Weighted clusters for the spin-1/2 J–Q model on the columnar dimer square lattice, J = (0.4, 1, 0.5), Q = 1

Spins 1/2 sit on the infinite columnar dimer square lattice. Its 2D cell has two sites (A1, A2), and A2(−1,0) is A2 shifted by (−1,0) cells. Each cell's four bonds form three symmetry classes:
class 1, J₁ = 0.4: A1–A2 (making dimers)
class 2, J₂ = 1: A1–A2(−1,0) (making dimers)
class 3, J₃ = 0.5: A1–A1(0,1), A2–A2(0,1) (making chains)
H = Σ J Sᵢ·Sⱼ − Q Σ R counts each bond once, with Q = 1 and ħ = 1. Each cell has a term R on the ring A1–A1(0,1)–A2(0,1)–A2. On a ring 1–2–3–4, R = Π₁₂Π₃₄ + Π₁₄Π₂₃, with the singlet projector Πᵢⱼ = 1/4 − Sᵢ·Sⱼ. Bound the ground-state energy per site, e.

Bounds are rounded outwards (lower ones down, upper ones up). Unless stated otherwise, gaps and percentages come from the printed numbers.

Let c₁, c₂, c₃ be the means of ⟨S·S⟩ over each class and r that of ⟨R⟩ over the rings. Then e = 0.2 c₁ + 0.5 c₂ + 0.5 c₃ − 0.5 r. One bond has S·S = −3/4, 1/4 at total spin 0, 1, with levels −0.3, 0.1 in class 1; −0.75, 0.25 in class 2; −0.375, 0.125 in class 3. R lies between 0 and 3/2. Term by term, e ≥ −(1/2) × 0.3 − (1/2) × 0.75 − 0.375 − (1/2) × 1.5 = −1.6500.

Any state bounds e from above. These repeat a unit along the given cell vectors, perhaps with commuting or disjoint gates on top, so that interval arithmetic can evaluate them on the infinite lattice.
optimized unit | repeated by | e ≤
four unentangled spins | (1,0) (0,2) | −0.55 + 10⁻⁶
one 16-site cluster | (2,0) (0,4) | −0.7442
one 16-site cluster joined by three 4-site gates | (2,0) (0,4) | −0.8732

For Anderson's cluster bound, spread one cell's total couplings, 0.4 for c₁, 1 for c₂, 1 for c₃ and −1 for r, over the matching terms in a cluster, to make an operator W. Averaged over its symmetry copies, ⟨W⟩ = 2e in the ground state, so e ≥ λ/2 for its lowest eigenvalue λ. The weights can be tuned, and other terms added with weights that cancel over equivalent places, since neither changes that average. These are five of 38 clusters tried with tuned weights, each the best trade-off of bound and simplicity in its size range, except III, picked as a weaker contrast:
I, A1 with its four neighbours and two further sites: A1, A2(−1,0), A2, A1(0,1), A1(0,−1), A2(0,1), A2(0,−1)
II, a class-3 bond with its six neighbours and two further sites: A1, A1(0,1), A2(−1,0), A2(−1,1), A2, A2(0,1), A1(0,−1), A1(0,2), A2(0,−1), A2(0,2)
III, a class-1 bond with its six neighbours and four further sites: A1, A2, A1(1,0), A2(−1,0), A1(0,1), A1(0,−1), A2(0,1), A2(0,−1), A1(1,1), A1(1,−1), A2(−1,1), A2(−1,−1)
IV, A1 with its four neighbours and eight further sites: A1, A2(−1,0), A2, A1(−1,0), A1(1,0), A1(0,1), A1(0,−1), A2(−1,1), A2(−1,−1), A2(0,1), A2(0,−1), A1(−1,1), A1(−1,−1)
V, a class-2 bond with its six neighbours and eight further sites: A1, A2(−1,0), A2, A1(−1,0), A1(0,1), A1(0,−1), A2(−1,1), A2(−1,−1), A2(0,1), A2(0,−1), A1(−1,1), A1(−1,−1), A1(0,2), A1(0,−2), A2(−1,2), A2(−1,−2)

The table has certified lower bounds on e, with the number of free weights in brackets. The gap is from a row's best bound to the best trial state's energy, relative to 0.8107, that state's depth below the infinite-temperature energy −0.0625.
cluster | sites | bonds by class | equal weights | tuned weights | added pair terms | added four-site terms | gap | seconds
I | 7 | 3+1+4 | −1.0165 | −0.9503 (2) | −0.9503 (4) | −0.9503 (12) | 9.5% | 0.1
II | 10 | 4+2+7 | −1.0210 | −0.9353 (6) | −0.9299 (13) | −0.9291 (99) | 6.9% | 2
III | 12 | 3+6+8 | −1.0227 | −0.9440 (3) | −0.9284 (8) | −0.9263 (64) | 6.5% | 6
IV | 13 | 6+4+8 | −0.9708 | −0.9255 (9) | −0.9158 (29) | not run | 5.3% | 2
V | 16 | 6+5+12 | −1.0567 | −0.9213 (5) | −0.9173 (17) | not run | 5.4% | 22
On IV, tuned weights close 46% of the gap from −0.9708 and added pair terms 9.9%.

Number the sites of IV from 1 to 13. Each row's terms share its weight evenly.
for | terms | equal weight | mean in a ground state of that W | tuned weight
c₁ | 1–3 | 1/15 | −0.491 | 0.9
c₁ | 2–4 | 1/15 | −0.513 | 0.4
c₁ | 6–10, 7–11 | 2/15 | −0.592 | −0.6
c₁ | 8–12, 9–13 | 2/15 | −0.599 | −0.3
c₂ | 1–2 | 0.25 | −0.127 | 0.7
c₂ | 3–5 | 0.25 | −0.182 | 0.3
c₂ | 6–8, 7–9 | 0.5 | −0.185 | 0
c₃ | 1–6, 1–7 | 0.25 | −0.317 | 0.4
c₃ | 2–8, 2–9 | 0.25 | −0.310 | 0.4
c₃ | 3–10, 3–11 | 0.25 | −0.317 | 0.3
c₃ | 4–12, 4–13 | 0.25 | −0.326 | −0.1
r | 1–6–10–3, 7–1–3–11 | −0.5 | 1.208 | −0.7
r | 4–12–8–2, 13–4–2–9 | −0.5 | 1.248 | −0.3
Equal weights let c₂ be −0.185 on 6–8 but −0.127 on the equivalent 1–2. Tuning gives these two terms the weights 0 and 0.70, and both means become −0.163 in a mixture of the tuned W's lowest states. For total Sᶻ = 1/2, 3/2, 5/2, 7/2, 9/2, W's lowest levels are −1.8513, −1.8431, −1.8017, −1.7084, −1.4521, and no other sector goes below the least of them. With these rounded weights, interval Cholesky factorization proves W ≥ −1.8514, so e ≥ −0.9257. The table's −0.9255 comes from a separate certificate, with the weights tuned to seven decimals.

That optimum still tells apart operators that the lattice makes equivalent. Added terms equalize the sets (a), (b) and (c) in turn, each the best of up to four tried, using nine of the 20 further free weights.
set | added terms | mean just before its turn | weight
(a) | S·S on 1–8, 1–9 | 0.100 | −0.35
(a) | S·S on 2–6, 2–7 | 0.115 | 0.16
(a) | S·S on 5–10, 5–11 | 0.190 | 0.19
(b) | S·S on 1–4 | 0.110 | −0.01
(b) | S·S on 1–5 | 0.112 | 0.09
(b) | S·S on 2–3 | 0.105 | −0.19
(b) | S·S on 6–12, 7–13 | 0.138 | 0.04
(b) | S·S on 8–10, 9–11 | 0.131 | 0.07
(c) | S·S on 6–7 | 0.173 | 0.07
(c) | S·S on 8–9 | 0.145 | 0.01
(c) | S·S on 10–11 | 0.172 | −0.02
(c) | S·S on 12–13 | 0.144 | −0.06
The 13 earlier weights are now 1.33, 0.06, −0.91, −0.08, 0.41, 0.57, 0.02, 0.29, 0.12, 0.71, −0.12, −0.84, −0.16. With this rounding, W ≥ −1.8334, so e ≥ −0.9167, a gain of 0.009. With unrounded weights, the three steps bring 85%, 11% and 4% of the gain. The table's −0.9158 comes from a separate certificate, with all 29 free weights tuned to seven decimals.

The best lower bound is the table's entry for IV with added pair terms, whose certificate isn't printed. So −0.9158 ≤ e ≤ −0.8732, which is 0.3232 to 0.3658 below the unentangled state's −0.55. Diagonalizing 20 sites with periods (2,−2) (1,4) gives an uncertified −0.9026.
uncertified mean | optimum of cluster IV | best trial state | difference × coefficient in e
c₁ | −0.5848 | −0.6528 | −0.0136
c₂ | −0.1419 | −0.0364 | 0.0528
c₃ | −0.2611 | −0.1866 | 0.0373
r | 1.1946 | 1.2625 | −0.0340
The last column adds up to 0.0425, which differs from cluster IV's gap of 0.0426 owing to rounding.

Retuning cluster IV, without added terms, at other values of Q gives these bounds, beside its uncertified means:
Q | e ≥ | c₁ | c₂ | c₃ | r
0.25 | −0.5419 | −0.31 | −0.43 | −0.34 | 0.76
0.5 | −0.6508 | −0.43 | −0.31 | −0.34 | 0.97
0.75 | −0.7815 | −0.52 | −0.22 | −0.30 | 1.11
1.25 | −1.0768 | −0.61 | −0.13 | −0.24 | 1.23
1.5 | −1.2323 | −0.63 | −0.10 | −0.23 | 1.25
2 | −1.5495 | −0.66 | −0.08 | −0.20 | 1.28
Used as a trial state at another Q, the original ground state has energy e + (−0.5 r)(Q − 1), which can't be below that row's bound. Since e ≤ −0.8732, Q = 2 gives r ≤ (−1.5495 + 0.8732)/(−0.5) ≤ 1.353 and Q = 0.5 gives r ≥ (−0.6508 + 0.8732)/0.25 ≥ 0.889.